One biased qubit and two modes with longitudinal and rotating-wave coupling

With Pauli matrices X, Y, Z and untruncated oscillators a and b, in units of a's quantum,
H = 0.5X + a†a + 2b†b + 0.5Z(a + a†) + [(0.5X − 0.5iY)b† + h.c.].
Bound the ground energy E from below, by sums of squares and by constraints on the ground state's moments.

Bounds are rounded outwards (lower ones down, upper ones up). Gaps and percentages come from the printed numbers, unless stated otherwise.

H is real. A Ritz state with up to 6 quanta gives E ≤ −0.83963264, which is S ≈ 0.340 below the uncoupled level at −0.500. Dropping the squares A†A with A = 0.5Z + a and 2A†A with A = 0.25X − 0.25iY + b leaves −0.5 + 0.5X − 0.25Z, so E ≥ −1.0591, a gap of 0.65 S.

Any other squares A†A may be dropped too, if what remains acts on the qubit alone. Letting A combine a, a†, b, b† and qubit operators of the same symmetry gives −0.8896, closing 77% of that gap. Further terms in A, the best pair first, with the runners-up in brackets:
Xa and Xa†: −0.8605, 90% closed (in their place, the pair with iYa would reach about −0.8636 and that with iYb −0.8636).
Zb and Zb†: −0.8476, 96% closed (in their place, the pair with iYb would reach about −0.8526 and that with iYa −0.8536).
Za and Za†: −0.8416, 99% closed (in their place, the pair with iYa would reach about −0.8425 and that with iYb −0.8430).
iYa and iYa†: −0.84058, 99.6% closed (in their place, the pair with iYb would reach about −0.84127 and that with Xb −0.84152).

Pruned and rounded, such a certificate is H = R + Σ Qᵢⱼvᵢ†vⱼ, with Q positive semidefinite and given by its lower triangle:
v = (X, iY, Z, a, a†, b, b†, Xa, Xa†),
Q = [0.145; 0, 0.464; 0.049, 0.261, 0.18; −0.025, −0.053, −0.045, 0.015; 0.025, 0.053, 0.045, −0.013, 0.015; 0.467, −0.364, −0.088, −0.021, 0.021, 1.951; 0.033, 0.136, 0.088, −0.021, 0.021, 0, 0.049; −0.012, −0.422, −0.155, 0.011, −0.011, 0.02, −0.127, 0.948; 0.012, −0.078, −0.049, 0.011, −0.011, 0.127, −0.02, 0.013, 0.022].
Expanding reproduces H's terms with oscillators, for example:
Za: 0.422 + 0.078 − 0.045 + 0.045 = 0.5
Xb: 0.467 + 0.033 = 0.5
iYb: 0.364 + 0.136 = 0.5
a†a: 0.015 + 0.015 + 0.948 + 0.022 = 1
b†b: 1.951 + 0.049 = 2
a: −0.012 + 0.012 = 0
Xa: −0.025 + 0.025 = 0
iYa: 0.053 + 0.053 − 0.155 + 0.049 = 0
Zb: −0.088 + 0.088 = 0
a²: −0.013 + 0.013 = 0
What remains is R = −0.875, so E ≥ −0.875. This short version closes 84% of the first gap.

Allowing every A that is linear in the oscillators is the same as minimizing ⟨H⟩ over moments of degree 2 with all ⟨A†A⟩ ≥ 0, and gives −0.84031. An eigenstate also has ⟨[H, O]⟩ = 0, which that optimum violates. Of the most violated cases, these four gain most, with shares from unrounded bounds:
[H, Za] = −0.5 − iYa − Za − Xab + Xb†a − i(Yab + Yb†a) has the mean 0.0044. Imposed alone, it closes 1.2% of what is left.
[H, iYa] = 0.5X − iYa − Za + Xa² + Xa†a − Zab − Zb†a has the mean −0.0046. Imposed alone, it closes under 1% of what is left.
[H, Xa] = 0.5iY − Xa + i(Ya² + Ya†a) + Zab − Zb†a has the mean −0.0015. Imposed alone, it closes under 1% of what is left.
[H, iYb] = −0.5 − 0.5Z − 2iYb − Zb + Xab + Xa†b − Zb² − Zb†b has the mean 0.0016. Imposed alone, it closes under 1% of what is left.
A ground state has ⟨O†[H, O]⟩ ≥ 0 as well, since O cannot lower its energy. The cases that limit the fourth moments are
O = a²: ⟨Za†²a + 2a†²a²⟩ ≤ 0.
O = ab: ⟨0.5(Xa†b†a + Za†b†b) − 0.5iYa†b†a + 3a†b†ab⟩ ≤ 0.
O = b²: ⟨Xb†²b − iYb†²b + 4b†²b²⟩ ≤ 0.

In the table O runs over the products whose commutator fits the degree, and ⟨Oᵢ†[H, Oⱼ]⟩ is a positive matrix.
constraints | moments | lower bound | gap/S | time
degree 2: squares | 32 | −0.84031 | 0.0020 | 8 ms
and [H, O] | 32 | −0.84016 | 0.0016 | 10 ms
and O†[H, O] | 32 | −0.84016 | 0.0016 | 20 ms
degree 4: squares alone | 145 | −0.84031 | 0.0020 | 40 ms
and O†[H, O] for O = a², ab, b² | 145 | −0.8396351 | 7.2e-6 | 40 ms
and [H, O] | 145 | −0.83963323 | 1.7e-6 | 50 ms
and O†[H, O] | 145 | −0.83963266 | 5.9e-8 | 70 ms
Squares of degree 4 alone gain nothing, as their quartic terms cannot cancel. The solver's residuals are bounded with the ground state's ‖aᵏψ‖ ≤ 0.5ᵏ and ‖bᵏψ‖ ≤ 0.5ᵏ, which follow from taking those powers for O. Maximizing ⟨H⟩ under the last row's constraints gives E ≤ −0.8396326 with no trial state.

With ⟨H⟩ held below the Ritz bound, the sixth row encloses these moments of the equal mixture of ground states:
moment | first row's optimum (uncertified) | proved
⟨X⟩ | −0.784 | [−0.7859, −0.7857]
⟨Za⟩ | −0.246 | [−0.2433, −0.2432]
⟨Xb⟩ | −0.251 | [−0.2505, −0.2504]
⟨iYb⟩ | −0.190 | [−0.1897, −0.1896]
⟨a²⟩ | 0.123 | [0.1216, 0.1217]
⟨a†a⟩ | 0.075 | [0.0730, 0.0731]
⟨b†b⟩ | 0.082 | [0.0817, 0.0818]